Eight strictly correlated dipoles in a power-law dot with an exponential core

In the continuous plane, eight dipoles have a density ρ that is the sum of a part ∝ exp(−2r), holding 1.5, and a part ∝ (1 + r²/36)⁻⁴, holding 6.5. Pairs at distance d repel with w = 1/d³. V is the least mean repulsion of any plan, a joint distribution of the 8 positions with density ρ.

Bounds on V are rounded outwards (lower ones down, upper ones up), and percentages come from the printed numbers unless stated otherwise.

A first bound uses only ∫r²ρ = 1.5·1.5 + 6.5·18 = 119.25. As Σ_{i<j} d² = 8Σ|r_i|² − |Σr_i|², the mean d² of the 28 pairs is at most (2/7)·119.25 ≈ 34.1, and since w is falling and convex in d², V is at least 28 times w at that d²: V ≥ 0.14.

Upper bounds. The mean number N(r) within r is 1, 2, … at r = 0.773, 1.34, 1.92, 2.55, 3.27, 4.17, 5.58. Cut ρ into 1600 thin annuli of equal weight, deal them into 200 equally likely configurations, optimize each one's angles and rotate it at random. Placing dipoles at N(r) = t, 1 + t, 2 + t, … for 0 < t < 1 gives V ≤ 1.2589, the zigzag t, 2 − t, 2 + t, 4 − t, 4 + t, … gives 1.1011, and annealing the deal gives 1.0841 (4 s).

Lower bounds. Suppose w ≥ g = u(r) + u(r′) + Σ_{l≤L} K_l(r, r′) cos lθ at all radii and mutual angles θ, where each kernel K_l is positive semidefinite. Summed over all pairs and self-pairs, its term is a sum of squared multipole moments, which average at least those of ρ (zero for l > 0). So V ≥ 7∫ρu + ½∬ρρK₀ − ½Σ∫ρK_l(r, r). A semidefinite program finds g in 18 radial splines, and interval arithmetic checks it everywhere, lowering it slightly where needed. Gaps to the best plan are relative to its repulsion:
L | unknowns | V ≥ | gap | time | g at r = r′ = 2.6
0 | 171 | 0.6530 | 40% | 4 s | 0.0071
1 | 342 | 0.9966 | 8.1% | 9 s | 0.0179 + 0.0145 cos θ
2 | 513 | 1.0659 | 1.7% | 12 s | 0.0322 + 0.0379 cos θ + 0.0127 cos 2θ
3 | 684 | 1.0794 | 0.43% | 13 s | 0.0407 + 0.0510 cos θ + 0.0211 cos 2θ + 0.0061 cos 3θ
4 | 855 | 1.0795 | 0.42% | 14 s | 0.0408 + 0.0512 cos θ + 0.0211 cos 2θ + 0.0062 cos 3θ
Terms of g under 0.00005 in size are left out.

So 1.0795 ≤ V ≤ 1.0841. What follows is uncertified. In the best plan, multipole fluctuations account for 7% of the unrounded gap (l = 0), 21% (l = 1) and 4% (l = 2). The rest is any other l, w − g on the plan's pairs, and discretization.

The bound's derivative approximates the Kantorovich potential v = δV/δρ; a trap −v would balance the repulsion. The last three columns are averages over the best plan, for a dipole at r and for the count within r:
r | N(r) | ρ | v − v(8.9) | outward force | distance to nearest neighbour | count's variance
0.28 | 0.21 | 0.72 | 1.40 | 0.44 | 1.6 | 0.16
0.54 | 0.60 | 0.49 | 1.24 | 0.69 | 1.5 | 0.24
0.97 | 1.35 | 0.29 | 0.919 | 0.75 | 1.5 | 0.23
1.4 | 2.11 | 0.20 | 0.632 | 0.56 | 1.7 | 0.42
1.8 | 2.79 | 0.15 | 0.444 | 0.38 | 1.8 | 0.17
2.3 | 3.61 | 0.11 | 0.294 | 0.23 | 2.1 | 0.45
2.8 | 4.36 | 0.082 | 0.201 | 0.15 | 2.4 | 0.43
3.4 | 5.17 | 0.058 | 0.131 | 0.099 | 2.9 | 0.16
4.1 | 5.94 | 0.037 | 0.0807 | 0.056 | 3.3 | 0.72
5 | 6.66 | 0.021 | 0.0444 | 0.029 | 4.0 | 0.35
6.6 | 7.40 | 0.0072 | 0.0149 | 0.011 | 5.3 | 0.24
8.9 | 7.80 | 0.0016 | 0 | 0.0035 | 7.3 | 0.16

How closely the rounded series for g follow w at r = r′ = 2.6:
θ | w | L = 1 | L = 2 | L = 4
15° | 3.1981 | 0.0319 | 0.0798 | 0.1129
30° | 0.4102 | 0.0305 | 0.0714 | 0.0957
45° | 0.1269 | 0.0282 | 0.0590 | 0.0726
60° | 0.0569 | 0.0252 | 0.0448 | 0.0497
75° | 0.0315 | 0.0217 | 0.0310 | 0.0314
90° | 0.0201 | 0.0179 | 0.0195 | 0.0197
105° | 0.0142 | 0.0141 | 0.0114 | 0.0137
120° | 0.0109 | 0.0107 | 0.0069 | 0.0109
150° | 0.0079 | 0.0053 | 0.0057 | 0.0070
180° | 0.0071 | 0.0034 | 0.0070 | 0.0045

Each program's dual is a relaxed pair distribution. In any plan 8 + 2⟨Σ_{i<j} cos lθ⟩ is a mean square, but these distributions need to keep it nonnegative only for l ≤ L:
l | L = 1 | L = 2 | L = 4 | plan
1 | 0.4 | 0.3 | 0.6 | 0.3
2 | −39 | 1.2 | 0.8 | 0.9
3 | 23 | −22 | 3 | 1.9
4 | 44 | 31 | 7 | 4
5 | −12 | 1.2 | 24 | 14
6 | −14 | 18 | 5 | 6

Some of the plan's configurations, as radii and angles from the outermost, with their repulsion before rounding:
6.0 at 0°, 5.6 at 168°, 4.7 at 85°, 2.3 at 307°, 2.2 at 222°, 1.6 at 36°, 1.5 at 132°, 0.19 at 271°: repulsion 1.01
6.5 at 0°, 4.9 at 157°, 4.2 at 81°, 2.6 at 302°, 2.3 at 217°, 1.5 at 28°, 1.2 at 126°, 0.35 at 275°: repulsion 1.06
9.4 at 0°, 4.0 at 159°, 4.0 at 89°, 2.9 at 303°, 2.0 at 219°, 1.9 at 28°, 0.98 at 124°, 0.48 at 302°: repulsion 1.07
5.8 at 0°, 4.7 at 143°, 3.5 at 72°, 2.9 at 297°, 2.7 at 207°, 1.2 at 17°, 1.0 at 123°, 0.60 at 258°: repulsion 1.14
8.1 at 0°, 3.5 at 141°, 3.4 at 70°, 3.2 at 297°, 2.7 at 208°, 1.4 at 10°, 0.80 at 116°, 0.72 at 265°: repulsion 1.15